Ising model on the cation lattice of the Th₃P₄ structure type, with J₁, J₂, J₃, J₄ and J₅

The infinite cation lattice of the Th₃P₄ structure type has sites (1,0,−2), (−2,1,0), (2,3,0), (0,−2,1), (3,0,2), (0,2,3), repeated with periods (4,4,4), (4,−4,4) and (−4,4,4), with metric R² = x² + y² + z². Each site has a spin σ = ±1, and H = Σ J σᵢσⱼ, counting each pair once, with couplings labelled by symmetry class.

class | R² | example | pairs per site
1 | 14 | (−2,1,0) to (0,−2,1) | 4
2 | 20 | (−2,1,0) to (2,3,0) | 2
3 | 30 | (−2,1,0) to (3,0,2) | 4
4 | 46 | (6,1,0) to (0,−2,1) | 4
5 | 48 | (1,0,−2) to (−3,4,2) | 4

Bound the ground-state energy per site, E₀, for (J₁, J₂, J₃, J₄, J₅) = (3, 1, 2, 1, 2), (6, −5, 4, −2, 1), (−6, 1, 6, −6, 6) and (3, −1, 1, 1, −1).

With spatial averages C = ⟨σᵢσⱼ⟩, the energy per site is E = 4J₁C₁ + 2J₂C₂ + 4J₃C₃ + 4J₄C₄ + 4J₅C₅. An inequality that holds in every state of a small cluster can be averaged over all the cluster's symmetry images. That makes it a linear constraint on these moments in any configuration, periodic or not. Below, a, b, c, … are the values on a cluster's sites, in order, and brackets give the classes of their pairs. Each step adds a constraint that the last optimum violates, and minimizes E again. The steps were picked from a wider search, with the final certificate known.

For (3, 1, 2, 1, 2), E = 12C₁ + 2C₂ + 8C₃ + 4C₄ + 8C₅. Term by term, E ≥ −34 at the moments (C₁, C₂, C₃, C₄, C₅) = (−1, −1, −1, −1, −1).
On the triangle a (4,−2,−1), b (−2,1,0), c (0,2,3) [bc in class 1; ab in 4; ac in 5], ⟨(a+b+c)²⟩ = 3 + 2C₁ + 2C₄ + 2C₅ ≥ 1, as the sum is odd, so L₁ = 1 + C₁ + C₄ + C₅ ≥ 0. It was −2 at the last optimum; now linear programming gives E ≥ −26 at (−1, −1, −1, 1, −1).
On the triangle a (−2,1,0), b (3,0,2), c (2,5,4) [ab, bc in 3; ac in 5], (a+b+c)² ≥ 1 gives L₂ = 1 + 2C₃ + C₅ ≥ 0. It was −2; now E ≥ −18 at (−1, −1, −1, −1, 1).
On (1,0,−2), (−2,1,0), (0,−2,1) [all pairs in class 1], (a+b+c)² ≥ 1 gives L₃ = 1 + 3C₁ ≥ 0. It was −2; now E ≥ −38/3 at (−1/3, −1, −2/3, −1, 1/3).
On (−2,1,0), (2,3,0), (−2,−1,4) [ab, ac in 2; bc in 5], (a+b+c)² ≥ 1 gives L₄ = 1 + 2C₂ + C₅ ≥ 0. It was −2/3; now E ≥ −12 at (−1/3, −2/3, −2/3, −1, 1/3).
On (6,1,0), (0,−2,1), (0,2,3) [bc in 2; ab, ac in 4], (a+b+c)² ≥ 1 gives L₅ = 1 + C₂ + 2C₄ ≥ 0. It was −5/3; now E ≥ −34/3 at (−1/3, −1/3, −1/3, −1/3, −1/3).
On a (4,2,−3), b (−1,4,−2), c (2,3,0), d (0,−2,1), e (3,0,2) [ac, bc, ce, de in 1; ab, ae, cd in 3; bd in 4; ad, be in 5], ⟨(a+b+c+d+e)²⟩ = 5 + 8C₁ + 6C₃ + 2C₄ + 4C₅ ≥ 1, so L₆ = 2 + 4C₁ + 3C₃ + C₄ + 2C₅ ≥ 0. It was −4/3; now E ≥ −8 at (−1/3, 0, 1/3, 1/3, −1).
The certificate is E + 8 = (4/3)L₁ + L₄ + (8/3)L₆ + (1/3)(1 + C₅), in which no term is negative. From above, a search of periodic cells suggests σ = −1 only where x ≡ 0, 2, 5, 7 mod 8 (12-site cell). Per cell 24 of 48, 12 of 24, 24 of 48, 24 of 48 and 48 of 48 pairs are antiparallel, and the moments are (0, 0, 0, 0, −1), so E₀ = −8.
Relative to the ordering energy (a uniformly random configuration’s energy minus this one’s), 8, the gap went 325%, 225%, 125%, 58%, 50%, 42%, 0, and dropping one constraint reopens it to 14% (L₁), 25% (L₄) or 42% (L₆). The simpler choice of σ = −1 only where x ≡ 2, 3 mod 4 (6-site cell) has moments (−1/3, 1/3, −1/3, −1/3, 1), so the certificate's nonzero terms are L₁ = 4/3, L₄ = 8/3, L₆ = 4/3 and 1 + C₅ = 2, and it lies (4/3)·(4/3) + 8/3 + (8/3)·(4/3) + (1/3)·2 = 26/3 above the lower bound.

For (6, −5, 4, −2, 1), E = 24C₁ − 10C₂ + 16C₃ − 8C₄ + 4C₅. With L₁ to L₆, E ≥ −38 at (−1/3, 1, −1, 1, 1).
On (−2,1,0), (0,−2,1), (3,0,2) [ab, bc in 1; ac in 3], (a+b+c)² ≥ 1 gives L₇ = 1 + 2C₁ + C₃ ≥ 0. It was −2/3; now E ≥ −98/3 at (−1/3, 1, −1/3, 1, −1/3).
On the sites of L₄, (b+c−a)² ≥ 1 gives L₈ = 1 − 2C₂ + C₅ ≥ 0. It was −4/3; now E ≥ −30 at (0, 1, −1, 1, 1).
On (6,1,0), (2,3,0), (0,−2,1) [ab in 2; bc in 3; ac in 4], (b+c−a)² ≥ 1 gives L₉ = 1 − C₂ + C₃ − C₄ ≥ 0. It was −2; now E ≥ −58/3 at (−1/3, 5/9, −1/3, 1/9, 1/9).
The certificate is E + 58/3 = (16/3)L₃ + 2L₆ + 10L₉. Take σ = −1 only where z ≡ 0, 2 mod 6 (18-site cell). Per cell 48 of 72, 8 of 36, 48 of 72, 32 of 72 and 32 of 72 pairs are antiparallel, which matches the optimum, so E₀ = −58/3.
Relative to the ordering energy, 58/3, the gap went 97%, 69%, 55%, 0, and dropping one constraint reopens it to 22% (L₃), 6.9% (L₆) or 55% (L₉). For general couplings the multipliers are (12J₁ + 8J₂ − 24J₃ − 40J₄ + 32J₅)/9 on L₃, (2J₂ − 4J₄ + 8J₅)/3 on L₆, (12J₃ + 28J₄ − 8J₂ − 32J₅)/3 on L₇, (8J₄ − 4J₂ − 4J₅)/3 on L₈ and (2J₂ − 16J₄ + 8J₅)/3 on L₉. Varying J₅ alone, the proof holds for 1/4 ≤ J₅ ≤ 1. Below 1/4 the structure is beaten by σ = +1 only where z ≡ 1 mod 2 (6-site cell), with moments (−1/3, 1, −1/3, −1/3, 1).

For (−6, 1, 6, −6, 6), E = −24C₁ + 2C₂ + 24C₃ − 24C₄ + 24C₅. With L₁ to L₉, E ≥ −72 at (1, 0, 0, 1, −1).
On the sites of L₁, (a−b+c)² ≥ 1 gives L₁₀ = 1 − C₁ − C₄ + C₅ ≥ 0. It was −2; now E ≥ −50 at (1, −1, −1, 1, 1).
On (1,0,−2), (6,1,0), (0,−2,1) [ac in 1; ab in 3; bc in 4], (a+b−c)² ≥ 1 gives L₁₁ = 1 − C₁ + C₃ − C₄ ≥ 0. It was −2; now E ≥ −98/3 at (1, −1/3, −1/3, −1/3, −1/3).
On the sites of L₇, (a−b+c)² ≥ 1 gives L₁₂ = 1 − 2C₁ + C₃ ≥ 0. It was −4/3, but (1/3, −1/3, −1/3, 1/3, −1/3) still reaches −98/3.
On a (4,−2,−1), b (−2,1,0), c (2,3,0), d (0,−2,1), e (3,0,2) [ae, bd, ce, de in 1; ad, bc in 2; ac, be, cd in 3; ab in 4], ⟨(a−b+c+d−e)²⟩ = 5 − 8C₁ + 6C₃ − 2C₄ ≥ 1, so L₁₃ = 2 − 4C₁ + 3C₃ − C₄ ≥ 0. It was −2/3, but (1/9, −1/3, −1/3, 5/9, −1/3) still reaches −98/3.
On the sites of L₅, (b+c−a)² ≥ 1 gives L₁₄ = 1 + C₂ − 2C₄ ≥ 0. It was −4/9; now E ≥ −286/9 at (1/9, 1/9, −1/3, 5/9, −1/3).
The certificate is E + 286/9 = (76/9)L₂ + (7/9)L₉ + (140/9)L₁₀ + (19/9)L₁₃ + (25/9)L₁₄. Take σ = −1 only where z ≡ 0 mod 3 (18-site cell). Per cell 32 of 72, 16 of 36, 48 of 72, 16 of 72 and 48 of 72 pairs are antiparallel, which matches the optimum, so E₀ = −286/9.
Relative to the ordering energy, 286/9, the gap went 127%, 57%, 2.8%, 2.8%, 2.8%, 0, and dropping one constraint reopens it to 13% (L₂), 42% (L₁₀), 2.8% (L₁₃) or 2.8% (L₁₄). Dropping just L₉ costs nothing. For general couplings the multipliers are (8J₁ + 4J₂ + 12J₃ + 4J₄ + 12J₅)/9 on L₂, (5J₁ − 11J₂ + 3J₃ − 11J₄ − 6J₅)/9 on L₉, (24J₅ − 8J₁ − 4J₂ − 12J₃ − 4J₄)/9 on L₁₀, (J₂ + 3J₃ + J₄ − 7J₁ − 6J₅)/9 on L₁₃ and (5J₁ + 7J₂ + 3J₃ − 11J₄ − 6J₅)/9 on L₁₄. Varying J₅ alone, the proof holds for 1/6 ≤ J₅ ≤ 43/6.

For (3, −1, 1, 1, −1), E = 12C₁ − 2C₂ + 4C₃ + 4C₄ − 4C₅. With L₁ to L₁₄, E ≥ −46/3 at (−1/3, 1, −1/3, −1, 1).
On (6,1,0), (0,−2,1), (3,0,2) [ac, bc in 1; ab in 4], (a+b+c)² ≥ 1 gives L₁₅ = 1 + 2C₁ + C₄ ≥ 0. It was −2/3; now E ≥ −14 at (0, 1, −1, −1, 1).
On (6,1,0), (2,3,0), (0,2,3) [bc in 1; ab in 2; ac in 4], (a−b+c)² ≥ 1 gives L₁₆ = 1 − C₁ − C₂ + C₄ ≥ 0. It was −1; now E ≥ −38/3 at (−1/3, 1, −1/3, −1/3, 1).
The certificate is E + 38/3 = 4L₇ + (8/3)L₁₅ + (4/3)L₁₆ + (2/3)(1 − C₂) + 4(1 − C₅). Take σ = +1 only where z ≡ 1 mod 2 (6-site cell). Per cell 16 of 24, 0 of 12, 16 of 24, 16 of 24 and 0 of 24 pairs are antiparallel, which matches the optimum, so E₀ = −38/3.
Relative to the ordering energy, 38/3, the gap went 21%, 11%, 0, and dropping one constraint reopens it to 8.1% (L₇), 7.0% (L₁₅) or 11% (L₁₆). As C₁ = −1/3 + (1/3)L₁₅ − (1/3)L₁₆ + (1/3)(1 − C₂), any configuration within ε of E₀ has −1/3 − (1/4)ε ≤ C₁ ≤ −1/3 + (1/2)ε.

The searches whose results were kept took 0.02 s, with candidate clusters and inequalities already listed.